Testing the largest local energy for a Morse-like well

(a) A particle on the line has H = −d²/dx² + V with V = (1/4)e^(−4x) − e^(−2x) − 2e^(−x) (ħ²/2m = 1). E₀ is its lowest energy. Put y = e^(−x) > 0, so that y′ = −y and V = y⁴/4 − y² − 2y. Let φ > 0 have −φ′/φ = W, where W = 4y² + 3y − 3/2. Prove or refute the claim E₀ ≤ sup Hφ/φ.
(b) As in (a), with V = (1/4)e^(−4x) − e^(−2x) − 4e^(−x) (which becomes y⁴/4 − y² − 4y) and W = 3y²/2 − 2y + 3.
(c) As in (a), with V = (1/4)e^(−4x) − e^(−2x) − 10e^(−x) (which becomes y⁴/4 − y² − 10y) and W = −2y² + 2y − 4.

Bounds are rounded outwards (lower ones down, upper ones up). Gaps and percentages come from the rounded numbers as printed.

(a) The local energy is U = Hφ/φ = V + W′ − W². Here
  W′ = −8y² − 3y and W² = 16y⁴ + 24y³ − 3y² − 9y + 9/4
  U = −63y⁴/4 − 24y³ − 6y² + 4y − 9/4
  −11/6 − U = 63y⁴/4 + 24y³ + 6y² − 4y + 5/12 = (y − 1/6)²(63y²/4 + 117y/4 + 15) + 5y²/16 + 3y/16 ≥ 0
so sup U ≤ −11/6 < −1.833. That would bound E₀ if φ were a trial state, but it is not normalizable.

The other half of Barta's inequality, E₀ ≥ inf U, holds for any other W too, and needs no decay. With W = ky² + by + a, U = (1/4 − k²)y⁴ − 2bky³ − (2ak + b² + 2k + 1)y² − (2ab + b + 2)y − a², and inf U is largest near a = 1.19, b = −0.416 and k = −0.433. For W = −13y²/30 − 2y/5 + 7/6,
  W′ = 13y²/15 + 2y/5 and W² = 169y⁴/900 + 26y³/75 − 383y²/450 − 14y/15 + 49/36
  U = 14y⁴/225 − 26y³/75 + 323y²/450 − 2y/3 − 49/36
  U + 289/180 = (14/225)(y² − 39y/14 + 7/4)² + (3/175)(y − 7/4)² + 1/720 ≥ 0
so E₀ ≥ −289/180 > −1.606. That exceeds −11/6, so the claim is false.

Upper bound. Take ψ = χ = y² e^(−7y/4), so that ψ′/χ = 7y/4 − 2. Averaging over the normalized χ², ⟨yⁿ⁺¹⟩/⟨yⁿ⟩ = 2(n + 4)/7, so ⟨y⟩ = 8/7, ⟨y²⟩ = 80/49 and ⟨y⁴⟩ = 1920/343. Then
  kinetic = ⟨49y²/16 − 7y + 4⟩ = 5 − 8 + 4 = 1
  potential = ⟨y⁴/4 − y² − 2y⟩ = 480/343 − 80/49 − 16/7 = −864/343
and E₀ ≤ 1 − 864/343 = −521/343 < −1.518.

So −1.606 ≤ E₀ ≤ −1.518, a gap of 5.6% of the binding energy. Numerically (uncertified) E₀ ≈ −1.5727. On the same scale the lower bound misses it by 2.1%, and the upper by 3.5%.

(b) Here
  W′ = 2y − 3y² and W² = 9y⁴/4 − 6y³ + 13y² − 12y + 9
  U = −2y⁴ + 6y³ − 17y² + 10y − 9
  −22/3 − U = 2y⁴ − 6y³ + 17y² − 10y + 5/3 = (y − 1/3)²[2(y − 7/6)² + 86/9] + (25/18)(y − 7/15)² ≥ 0
so sup U ≤ −22/3 < −7.33. That would bound E₀ if φ were a trial state, but it is not normalizable.

With W = ay², U = (1/4 − a²)y⁴ − (2a + 1)y² − 4y, and inf U is largest near a = −0.250. For W = −y²/4,
  W′ = y²/2 and W² = y⁴/16
  U = 3y⁴/16 − y²/2 − 4y
  U + 7 = 3y⁴/16 − y²/2 − 4y + 7 = (y − 2)²(3y²/16 + 3y/4 + 7/4) ≥ 0
so E₀ ≥ −7. That exceeds −22/3, so the claim is false.

Upper bound. Take ψ = χ = y³ e^(−2y), so that ψ′/χ = 2y − 3. Averaging over the normalized χ², ⟨yⁿ⁺¹⟩/⟨yⁿ⟩ = (n + 6)/4, so ⟨y⟩ = 3/2, ⟨y²⟩ = 21/8 and ⟨y⁴⟩ = 189/16. Then
  kinetic = ⟨4y² − 12y + 9⟩ = 21/2 − 18 + 9 = 3/2
  potential = ⟨y⁴/4 − y² − 4y⟩ = 189/64 − 21/8 − 6 = −363/64
and E₀ ≤ 3/2 − 363/64 = −267/64 < −4.17.

So −7.00 ≤ E₀ ≤ −4.17, a gap of 75% of the zero-point energy (3.76). Numerically (uncertified) E₀ ≈ −4.236. On the same scale the lower bound misses it by 74%, and the upper by 1.8%.

(c) Here
  W′ = 4y² − 2y and W² = 4y⁴ − 8y³ + 20y² − 16y + 16
  U = −15y⁴/4 + 8y³ − 17y² + 4y − 16
  −47/3 − U = 15y⁴/4 − 8y³ + 17y² − 4y + 1/3 = (15/4)y²(y − 16/15)² + 12(y − 1/6)² + 11y²/15 ≥ 0
so sup U ≤ −47/3 < −15.666. That would bound E₀ if φ were a trial state, but it is not normalizable.

With W = ky² + by + a, U = (1/4 − k²)y⁴ − 2bky³ − (2ak + b² + 2k + 1)y² − (2ab + b + 10)y − a², and inf U is largest near a = 3.67, b = −0.812 and k = −0.418. For W = −17y²/40 − 31y/40 + 29/8,
  W′ = 17y²/20 + 31y/40 and W² = 289y⁴/1600 + 527y³/800 − 3969y²/1600 − 899y/160 + 841/64
  U = 111y⁴/1600 − 527y³/800 + 3729y²/1600 − 577y/160 − 841/64
  U + 76/5 = (y − 5/3)²[(111/1600)(y − 114/37)² + 1071/864320] + (3721/70080)(y − 126/61)² ≥ 0
so E₀ ≥ −76/5 = −15.2. That exceeds −47/3, so the claim is false.

Upper bound. Take ψ = χ = y⁶ e^(−3y), so that ψ′/χ = 3y − 6. Averaging over the normalized χ², ⟨yⁿ⁺¹⟩/⟨yⁿ⟩ = (n + 12)/6, so ⟨y⟩ = 2, ⟨y²⟩ = 13/3 and ⟨y⁴⟩ = 455/18. Then
  kinetic = ⟨9y² − 36y + 36⟩ = 39 − 72 + 36 = 3
  potential = ⟨y⁴/4 − y² − 10y⟩ = 455/72 − 13/3 − 20 = −1297/72
and E₀ ≤ 3 − 1297/72 = −1081/72 < −15.013.

So −15.200 ≤ E₀ ≤ −15.013, a gap of 2.9% of the zero-point energy (6.34). Numerically (uncertified) E₀ ≈ −15.1548. On the same scale the lower bound misses it by 0.71%, and the upper by 2.2%.